Is there a gap in a qutrit chain with the moves 10 ↔ 22 and 12 ↔ 20?

Each site of an infinite chain has the states |0⟩, |1⟩, |2⟩, and H = Σhᵢ, where hᵢ acts on 2 consecutive sites as P₁ + P₂ + (1/2)P₃, with orthogonal projectors on
P₁: 2|10⟩ + 3|22⟩
P₂: 3|12⟩ − |20⟩
P₃: the span of |02⟩, |11⟩, |21⟩
Bound Δ, the infimum of the positive spectrum over all finite defects and domain walls between zero-energy states.

All bounds are rounded outwards (lower ones down, upper ones up). The percentage width comes from the printed bounds, as does the percentage after “at least”, which is rounded down.

Up to period 3, the repeating pattern on which no term acts is 0.

Upper bounds. H maps a finite defect in such patterns only to other shapes and positions of it, and any positive level among these is at least Δ. A search of hundreds of defects for low levels gave this example:
- …000 1 000… reaches more than 1000 shapes. Keeping 3, 10, 40, 200, 1000 of them, always adding the narrowest neighbour (widths up to 3, 10, 40, 200, 1000), and minimizing ⟨H²⟩/⟨H⟩, which ignores zero modes, gives Δ ≤ 0.1213, 0.118364, 0.118364, 0.118364, 0.118364.

On 3 sites, h₁+h₂ splits the strings on which it acts into connected classes:
002 (and 1 more with this spectrum): 1/2
010 022 (and 1 more with this spectrum): [[8,12], [12,31]]/26, characteristic polynomial 26x² − 39x + 4, eigenvalues (39 − √1105)/52, (39 + √1105)/52
012 020: [[9,−3], [−3,6]]/10, characteristic polynomial 20x² − 30x + 9, eigenvalues (15 − 3√5)/20, (15 + 3√5)/20
021 (and 2 more with this spectrum): 1
100 212 220: [[40,0,60], [0,182,−39], [60,−39,103]]/130, characteristic polynomial 260x³ − 650x² + 385x − 4, eigenvalues 0.0106, 0.937, 1.55
102 210 222: [[21,0,12], [0,21,12], [12,12,36]]/26, characteristic polynomial (26x − 21)(26x² − 57x + 18), eigenvalues (57 − 9√17)/52, 21/26, (57 + 9√17)/52
110 122 202: [[105,60,0], [60,207,−39], [0,−39,78]]/130, characteristic polynomial 520x³ − 1560x² + 1260x − 297, eigenvalues 0.442, 0.693, 1.86
112 120 200: [[14,−3,0], [−3,10,−3], [0,−3,1]]/10, characteristic polynomial 200x³ − 500x² + 292x − 1, eigenvalues 0.00344, 0.921, 1.58
121 201: [[14,−3], [−3,1]]/10, characteristic polynomial 20x² − 30x + 1, eigenvalues (15 − √205)/20, (15 + √205)/20

A short certificate, checked exactly, is M = 0.4{h₁,h₂} + 0.6{h₂,h₃} + {h₁,h₃} + ΣᵢΣ_P aᵢ(P) g(P) Pᵢ ≥ 0, where h = Σg(P) P:
projector | g | a₁, a₂, a₃ | g − Σa
P₁ | 1 | 0.05, 0.36, 0.51 | 0.08
P₂ | 1 | 0.05, 0.79, 0.08 | 0.08
P₃ | 1/2 | 0.16, 0.25, 0.01 | 0.08
The anticommutators have total weight 1 at each distance up to 2, as in H², and farther terms commute and have products ≥ 0. So the translates of M add up to at most H² − 0.08H, and Δ ≥ 0.08.

Lower bounds. Let εₘ be the least nonzero level of m consecutive terms with open ends. Terms more than 1 apart commute, so their products are ≥ 0, and ‖h‖ ≤ 1. Squaring the block and adding its translates, as Knabe did, then gives Δ ≥ (mεₘ − 1)/(m − 1), which no length below makes positive. More flexibly, a semidefinite program makes Σᵢⱼhᵢhⱼ/(m − |i − j|) − γΣhᵢ/m + Y⊗1 − 1⊗Y ≥ 0 on the block, where Y acts on the excited states of m − 1 terms, within each class of strings that they connect. Over all translates Y cancels and only distant products are missing, so H² ≥ γH and Δ ≥ γ.
m | largest matrix | εₘ ≥ | in the class of | unknowns in Y | γ | seconds
2 | 3 | 0.00344 | 112 | 5 | fails (≈ −0.64) | 0.01
3 | 5 | 0.00366 | 1112 | 41 | 0.1168 | 0.07
4 | 8 | 0.00366 | 11112 | 173 | 0.118335 | 0.2
5 | 13 | 0.00366 | 111112 | 733 | 0.118363 | 0.5
6 | 21 | 0.00366 | 1111112 | – | not run | 0.2
7 | 34 | 0.00366 | 11111112 | – | not run | 0.5
8 | 55 | 0.00366 | 111111112 | – | not run | 1

What mattered at m = 5. Each version of that inequality is limited by a worst block state (uncertified), whose products at distance 0, 1, … add up to about the best γ, in units of its energy. With Y = 0 it has 56, 41, 3, <1, ≈0% of its energy on successive terms, whereas Y forces equal shares.
version | % of its energy in the leading parts of h | products by distance | γ
Y = 0 | P₃: 53, P₂: 47 | 0.735, −0.948, 0.049, 0.002, 0.0001 | none
no products beyond distance 1 | P₃: 61, P₁: 39 | 0.695, −0.732 | none
full | P₃: 64, P₁: 33, P₂: 3 | 0.681, −0.597, 0.033, 0.001, ≈0 | 0.118363

So 0.118363 ≤ Δ ≤ 0.118364, a width of under 0.001% of the upper bound. The level ε₈ ≤ 0.00367, with 59, 38, 3, <1, ≈0, ≈0, ≈0, ≈0% of its energy on successive terms (averaged over its degenerate states), lies at least 96% below Δ: the ends put it inside the bulk gap.